Weighted clusters for the spin-1/2 J–Q model on the square-hexagon-dodecagon lattice, J = (1, 1, 0.4), Q = 0.5

Spins 1/2 sit on the infinite square-hexagon-dodecagon lattice (4.6.12). Its 2D cell has twelve sites (A1 to A12), and A10(−1,1) is A10 shifted by (−1,1) cells. Each cell's 18 bonds form three symmetry classes:
class 1, J₁ = 1: A1–A4, A2–A3, A5–A6, A7–A9, A8–A11, A10–A12 (making dimers)
class 2, J₂ = 1: A1–A2, A3–A4, A5–A11, A6–A8, A7–A10, A9–A12 (making dimers)
class 3, J₃ = 0.4: A1–A5, A2–A10(−1,1), A3–A8(0,1), A4–A9, A6–A7, A11–A12(−1,0) (making dimers)
H = Σ J Sᵢ·Sⱼ − Q Σ R counts each bond once, with Q = 0.5 and ħ = 1. Each cell has a term R on the rings A1–A2–A3–A4, A5–A6–A8–A11 and A7–A9–A12–A10. On a ring 1–2–3–4, R = Π₁₂Π₃₄ + Π₁₄Π₂₃, with the singlet projector Πᵢⱼ = 1/4 − Sᵢ·Sⱼ. Bound the ground-state energy per site, e.

Bounds are rounded outwards (lower ones down, upper ones up). Unless stated otherwise, gaps and percentages come from the printed numbers.

Let c₁, c₂, c₃ be the means of ⟨S·S⟩ over each class and r that of ⟨R⟩ over the rings. Then e = 0.5 c₁ + 0.5 c₂ + 0.2 c₃ − 0.125 r. One bond has S·S = −3/4, 1/4 at total spin 0, 1, with levels −0.75, 0.25 in classes 1 and 2; −0.3, 0.1 in class 3. R lies between 0 and 3/2. Term by term, e ≥ −(5/4) × 0.75 − (1/2) × 0.3 = −1.0875.

Any state bounds e from above. These repeat a unit along the given cell vectors, perhaps with commuting or disjoint gates on top, so that interval arithmetic can evaluate them on the infinite lattice.
optimized unit | repeated by | e ≤
twelve unentangled spins | (1,0) (0,1) | −0.3625 + 10⁻⁶
one 12-site cluster | (1,0) (0,1) | −0.6894
one 12-site cluster joined by three 4-site gates | (1,0) (0,1) | −0.6906

For Anderson's cluster bound, spread one cell's total couplings, 6 for c₁, 6 for c₂, 2.4 for c₃ and −1.5 for r, over the matching terms in a cluster, to make an operator W. Averaged over its symmetry copies, ⟨W⟩ = 12e in the ground state, so e ≥ λ/12 for its lowest eigenvalue λ. The weights can be tuned, and other terms added with weights that cancel over equivalent places, since neither changes that average. These are five of 48 clusters tried with tuned weights, each the best trade-off of bound and simplicity in its size range:
I, A1 with its three neighbours and three further sites: A1, A4, A5, A2, A3, A9, A10(−1,1)
II, A1 with its three neighbours and five further sites: A1, A4, A5, A2, A3, A9, A6, A10(−1,1), A11
III, a class-3 bond with its four neighbours and four further sites: A1, A5, A4, A6, A2, A11, A3, A8, A12(−1,0), A10(−1,1)
IV, a hexagon with its six neighbours: A1, A4, A9, A7, A6, A5, A2, A3, A8, A10, A11, A12
V, a square with its four neighbours and eight further sites: A1, A2, A3, A4, A5, A9, A8(0,1), A10(−1,1), A6, A7, A11(0,1), A12(−1,1), A11, A12, A6(0,1), A7(−1,1)

The table has certified lower bounds on e, with the number of free weights in brackets. The gap is from a row's best bound to the best trial state's energy, relative to 0.6750, that state's depth below the infinite-temperature energy −0.015625.
cluster | sites | bonds by class | equal weights | tuned weights | added pair terms | added four-site terms | gap | seconds
I | 7 | 2+2+3 | −0.6975 | −0.6970 (4) | −0.6965 (11) | −0.6965 (53) | 0.87% | 0.2
II | 9 | 3+3+3 | −0.6952 | −0.6941 (6) | −0.6928 (20) | −0.6927 (92) | 0.31% | 3
III | 10 | 4+4+3 | −0.6977 | −0.6947 (3) | −0.6942 (7) | −0.6942 (25) | 0.53% | 0.3
IV | 12 | 6+6+3 | −0.6961 | −0.6938 (1) | none free | none free | 0.47% | 0.4
V | 16 | 6+6+6 | −0.7172 | −0.6922 (3) | −0.6921 (11) | not run | 0.22% | 23
On V, tuned weights close 94% of the gap from −0.7172 and added pair terms 0.38%. The 9 sites of II beat the 10 of III by 0.0015.

Number the sites of II from 1 to 9. Each row's terms share its weight evenly.
for | terms | equal weight | mean in a ground state of that W | tuned weight
c₁ | 1–2 | 2 | −0.493 | 3.8
c₁ | 3–7 | 2 | −0.498 | 0.6
c₁ | 4–5 | 2 | −0.495 | 1.6
c₂ | 1–4 | 2 | −0.493 | 3.8
c₂ | 2–5 | 2 | −0.495 | 1.6
c₂ | 3–9 | 2 | −0.498 | 0.6
c₃ | 1–3 | 0.8 | −0.058 | 1.1
c₃ | 2–6 | 0.8 | −0.091 | 0.7
c₃ | 4–8 | 0.8 | −0.091 | 0.6
r | 1–4–5–2 | −1.5 | 1.469 | −1.5
Equal weights let c₃ be −0.091 on 2–6 but −0.058 on the equivalent 1–3. Tuning gives these two terms the weights 0.70 and 1.1, and both means become −0.070 in a mixture of the tuned W's lowest states. For total Sᶻ = 1/2, 3/2, 5/2, 7/2, 9/2, W's lowest levels are −8.3294, −8.3294, −7.4011, −2.9956, 3.6000. With these rounded weights, interval Cholesky factorization proves W ≥ −8.3294, so e ≥ −0.6942. The table's −0.6941 comes from a separate certificate, with the weights tuned to seven decimals.

That optimum still tells apart operators that the lattice makes equivalent. Added terms equalize the sets (a) and (b) in turn, each the best of up to four tried, using seven of the 14 further free weights.
set | added terms | mean just before its turn | weight
(a) | S·S on 1–6 | 0.051 | −0.62
(a) | S·S on 1–7 | 0.053 | −0.23
(a) | S·S on 2–3 | 0.054 | 0.3
(a) | S·S on 5–8 | 0.062 | 0.5
(a) | S·S on 6–7 | 0.181 | 0.05
(b) | S·S on 1–8 | 0.043 | −0.48
(b) | S·S on 1–9 | 0.042 | −0.22
(b) | S·S on 3–4 | 0.046 | 0.29
(b) | S·S on 5–6 | 0.057 | 0.41
The ten earlier weights are now 6.4, 0.37, −0.77, 6.54, −0.92, 0.38, 1.35, 0.48, 0.57, −1.5. With this rounding, W ≥ −8.3145, so e ≥ −0.6929, a gain of 0.0013. With unrounded weights, the two steps bring 76% and 24% of the gain. The table's −0.6928 comes from a separate certificate, with all 20 free weights tuned to seven decimals.

The best lower bound is the table's entry for V with added pair terms, whose certificate isn't printed. So −0.6921 ≤ e ≤ −0.6906. Diagonalizing 12 sites with periods (1,0) (0,1) gives an uncertified −0.6925, which the lower bound rules out for the infinite lattice.

Retuning cluster IV, without added terms, at other values of Q gives these bounds, beside its uncertified means:
Q | e ≥ | c₁ | c₂ | c₃ | r
−0.1 | −0.4760 | −0.47 | −0.49 | −0.15 | 1.40
0.1 | −0.5473 | −0.48 | −0.50 | −0.11 | 1.45
0.3 | −0.6202 | −0.49 | −0.50 | −0.08 | 1.47
0.7 | −0.7679 | −0.49 | −0.50 | −0.06 | 1.48
0.9 | −0.8422 | −0.49 | −0.50 | −0.05 | 1.49
1.3 | −0.9912 | −0.50 | −0.50 | −0.04 | 1.49
Used as a trial state at another Q, the original ground state has energy e + (−0.25 r)(Q − 0.5), which can't be below that row's bound. Since e ≤ −0.6906, Q = 0.1 gives r ≥ (−0.5473 + 0.6906)/0.1 ≥ 1.433.